Boundary terms in a cluster bound for the infinite-U Hubbard model on the square-octagon lattice at n = 7/8

Spin-½ electrons move on an infinite two-dimensional lattice with sites A, B, C and D in each cell, and the operators c are projected so that no site is doubly occupied. Each cell's bonds, with the far end's cell offset in brackets, are of two types:
  α (in squares): A–B, A–D, B–C, C–D, with t = 1
  β (between squares): A–C(1,0), B–D(0,1), with t = 0.5
Each site has three bonds.

  H = −Σ_bonds t T_ij,

with T_ij = Σ_σ (c†_iσ c_jσ + h.c.) and n_i = n_i↑ + n_i↓. There are n = 7/8 electrons per site, or 7/2 per cell, and e is the ground-state energy per site.

Take the cluster A00 B00 C00 D00 D01, with sites numbered 1 to 5 in that order. Sites are named by position, so B10 is site B of cell (1,0). Which equalities between the means of equivalent operators raise its lower bound on e most, starting from equal weights?

Bounds are rounded outwards (lower ones down, upper ones up), and a tiny safety margin can shift even round values. Gaps and percentages come from the printed numbers.

Averaging a ground state over the lattice's symmetries keeps its energy and gives equivalent terms equal means. All sites are equivalent. So if a cluster operator h has the same total coefficient, for each type of term, as one cell of H − μ Σ n_i, then 4e − 3.5μ = ⟨h⟩, which is at least the lowest level λ of h over all sectors of particle number and Sᶻ. Each bound has its own best μ, and a cluster's means refer to a mixture of the lowest states of h with the right density. The cluster has the bonds α 12 14 23 34, β 25. Equal weights give
  h = −(T_12 + T_14 + T_23 + T_25 + T_34) − μ[0.8(n_1 + n_2 + n_3 + n_4 + n_5)],
and e ≥ −0.3338 at μ ≈ 2.67. The largest sector has 30 states. Some of the means that should agree are (uncertified)
  T_12 0.324, T_14 0.253;
  n_1 0.865, n_2 0.806, n_4 0.882, n_5 0.957.

Upper bounds come from trial states. Uncorrelated sites, filled at random, have energy 0. A Fermi sea with one fixed spin direction on each site (a net spin of 0.44 per site) gives e ≤ −0.2838. Separate strips holding 11/12 of the bonds, in matrix-product states of bond dimension 50, give e ≤ −0.2808. A gap is the distance from a lower bound to −0.2838, relative to the energy 0.2838 gained over the uncorrelated sites.

If operators F and G are equivalent in the lattice, a multiple of F − G may be added to h, and the best one forces ⟨F⟩ = ⟨G⟩. Below, operators are averaged over the permutations generated by (1 3). We write S_i for the spin at i. For the five types of operator whose means disagree most, among simple ones on up to three orbitals, imposing just the most violated relation gives
  n_5 − n_2, with mean 0.151: e ≥ −0.3126;
  n_1 n_4 − n_1 n_2, with mean 0.076: e ≥ −0.3315;
  n_1 n_3 n_4 − n_1 n_2 n_3, with mean 0.076: e ≥ −0.3315;
  n_1 T_23 − n_2 T_14, with mean 0.071: e ≥ −0.3315;
  T_12 − T_14, with mean 0.071: e ≥ −0.3315.
Each step below makes such trials and keeps the best, reoptimizing all coefficients. An arrow is a translation, and ~ another symmetry.
step | F | G | their sites | ⟨F⟩, ⟨G⟩ before | both after | lower bound | its rise as a share of the starting gap
1 | n_5 | n_2 | D01 ~ B00 | 0.957, 0.806 | 0.875 | −0.3126 | 42%
2 | S_1·S_4 | S_1·S_2 | A00 D00 ~ A00 B00 | 0.075, 0.033 | 0.054 | −0.3126 | 0%
3 | n_4 S_1·S_3 | n_1 S_2·S_4 | D00 A00 C00 ~ A00 B00 D00 | 0.045, 0.002 | 0.023 | −0.3126 | 0%

Steps 2 and 3 bring in operators that h did not contain. Rounded to three decimals, which removes steps 2 and 3, the final certificate, at μ = 2.5, adds to h
  (n_5 − n_2).
With 0, 1, 2, … electrons the lowest levels are about 0.00, −4.48, −7.65, −9.17, −10.000, −10.000. The proved minimum gives e ≥ [−10.0001 + 2.5 × 3.5]/4 ≥ −0.3126.

Optimizing the weights of H's terms imposes 4 relations and gives −0.3126. Whole families, with S_ij = ½ c†_i σ c_j + h.c. (σ being the Pauli matrices), add next to nothing to that. The trials were of T_ij, n_i n_j, S_i·S_j, n_k T_ij, S_k·S_ij, n_k n_i n_j and n_k S_i·S_j, alone and in combination.

The gap 0.0288 of the best bound splits among the terms of H by the difference of their uncertified means:
term | coefficient per site | mean in the bound | in the best trial state | part of the gap
T_ij on α bonds | −1 | 0.250 | 0.243 | 0.007
T_ij on β bonds | −0.25 | 0.250 | 0.164 | 0.022

Result: −0.3126 ≤ e ≤ −0.2838, a gap of 10%. The lower bound comes from step 3, as worked above.